Bounds on the strength of the ¹A₁ → ¹B₂ line of 1,2,5-thiadiazole

1,2,5-Thiadiazole, C₂H₂N₂S, is the planar ring S–N–CH–CH–N, numbered 1 to 5 in that order. The ring atoms lie on a circle in the yz plane, with z pointing from its centre to S1 and numbers increasing from +z towards +y, and outside bonds are radial. Its bonds, and their symmetric copies, are S1–N2 = 1.66, N2–C3 = 1.31, C3–C4 = 1.44 and C–H = 1.09 Å. Ĥ is the Coulomb Hamiltonian of 6 π electrons (38 more are frozen) in 5 orbitals: π₁² π₂² π₃² of Hartree–Fock (RHF) in cc-pVDZ, and the 2 virtual π combinations closest to the STO-3G space. Its rounded integrals define a finite-basis problem, not the continuum one. Energies are in mEh, with totals counted from E(RHF) = −583.302 Eh. The Fock levels are π₁ −596 (26% on S1), π₂ −428 (38% each on N2 and N5), π₃ −369 (59% on S1), π₄ 160 (29% each on N2 and N5) and π₅ 312 (38% each on C3 and C4). Percentages are uncertified weights of orbitals on atoms and, below, of vectors in excitations i → a of the RHF determinant (only the largest are listed). The active orbitals are then relaxed to minimize the mean energy of the two states below (CASSCF), and keep their names.

ψ₀ is the lowest of 28 ¹A₁ states and ψ₁ the lowest of 22 ¹B₂ states (in C₂v), ω above it. Bound T = |⟨ψ₁|Σy|ψ₀⟩|, with the sum over electrons, in bohr, and this component's oscillator strength f = ⅔ωT² (ω in Eh), given sharp floors under the next level of each symmetry. The trial pairs φ₀, φ₁ start from the determinant with RHF's occupations and its best combination of single excitations (rank 0/1), and are improved by the Ritz method in their Krylov spaces. Bounds are rounded outwards. Widths are taken from the printed bounds; other table entries, intermediate steps and diagnostics use unrounded values.

As an exception, the bounds on f come from the printed ones on T and ω. The sines s₀ and s₁ and the margin e are rounded up, and the percentage after “at least” down.

ψ₁ is 53% π₂ → π₄, 32% π₃ → π₅ and 6.9% π₂ π₃ → π₄². The second levels, rounded down and proved by untimed Cholesky factorizations, are β = 177 for ¹A₁ (70% π₃ → π₄) and 326 for ¹B₂ (54% π₃ → π₅). Filling the highest eigenvalues of y in these orbitals, 2.27, 1.42 and 0, with 6 electrons gives ‖Σy‖ ≤ 7.4.

A trial state with mean energy E and spread σ is within an angle tan θ ≤ σ/(β − E) of its target; call the resulting sines s₀ and s₁. Let t = |⟨φ₁|Σy|φ₀⟩|, and let Δ_j = √(‖Σy φ_j‖² − t²) be the size of whatever else the operator makes of φ_j. Splitting each ψ along and across its φ, Cauchy–Schwarz puts T within e = s₁Δ₀ + s₀Δ₁ + s₀s₁‖Σy‖ of t cos θ₀ cos θ₁.

At Krylov 6, tan θ₀ ≤ 2.138/(177 + 50.79) and tan θ₁ ≤ 8.081/(326 − 271.29), so s₀ = 0.00939 and s₁ = 0.147. There t = 0.3682, Δ₀ = 1.68 (59% π₃ → π₅ and 33% π₂ → π₄) and Δ₁ = 1.98 (33% π₁ → π₄ and 20% π₂² → π₄²). So e = 0.147×1.68 + 0.00939×1.98 + 0.00939×0.147×7.4 ≈ 0.28, and T lies between 0.9892×0.3682 − e and 0.3682 + e, in [0.08, 0.65]. Temple's corrections σ²/(β − E) are 0.0201 and 1.19, which put ω in [320.8, 322.1] about E₁ − E₀ = 322.08.
trial pair | dimensions | ms | t | Δ₀ | Δ₁ | s₀ | s₁ | T | ω | f
rank 0/1 | 1/3 | 0.3 | 0.6489 | 1.94 | 2.28 | 0.734 | 1.00 | [0, 9.7] | [−4638, 526] | ≤ 33
Krylov 2 | 2/2 | 0.3 | 0.5058 | 1.69 | 1.99 | 0.286 | 0.899 | [0, 4.5] | [174, 354] | [0, 4.8]
Krylov 4 | 4/4 | 0.5 | 0.4142 | 1.67 | 1.91 | 0.0524 | 0.605 | [0, 1.8] | [295, 326] | [0, 0.71]
Krylov 6 | 6/6 | 0.8 | 0.3682 | 1.68 | 1.98 | 0.00939 | 0.147 | [0.08, 0.65] | [320.8, 322.1] | [0.001, 0.091]
Krylov 8 | 8/8 | 1 | 0.3490 | 1.69 | 1.96 | 0.00148 | 0.0652 | [0.23, 0.47] | [321.67, 321.92] | [0.011, 0.048]

At Krylov 8, 97% of e comes from the upper state's angle alone; the upper state is 55 below its β, and the lower one 228. T's interval, of first order in the errors, is 69% of its middle wide, while ω's, of second order, is 0.078%. This space has no diffuse or outer correlating orbitals, so the real line can lie far from the model's. The starting pair gives f = 0.0900, at least 87% too high.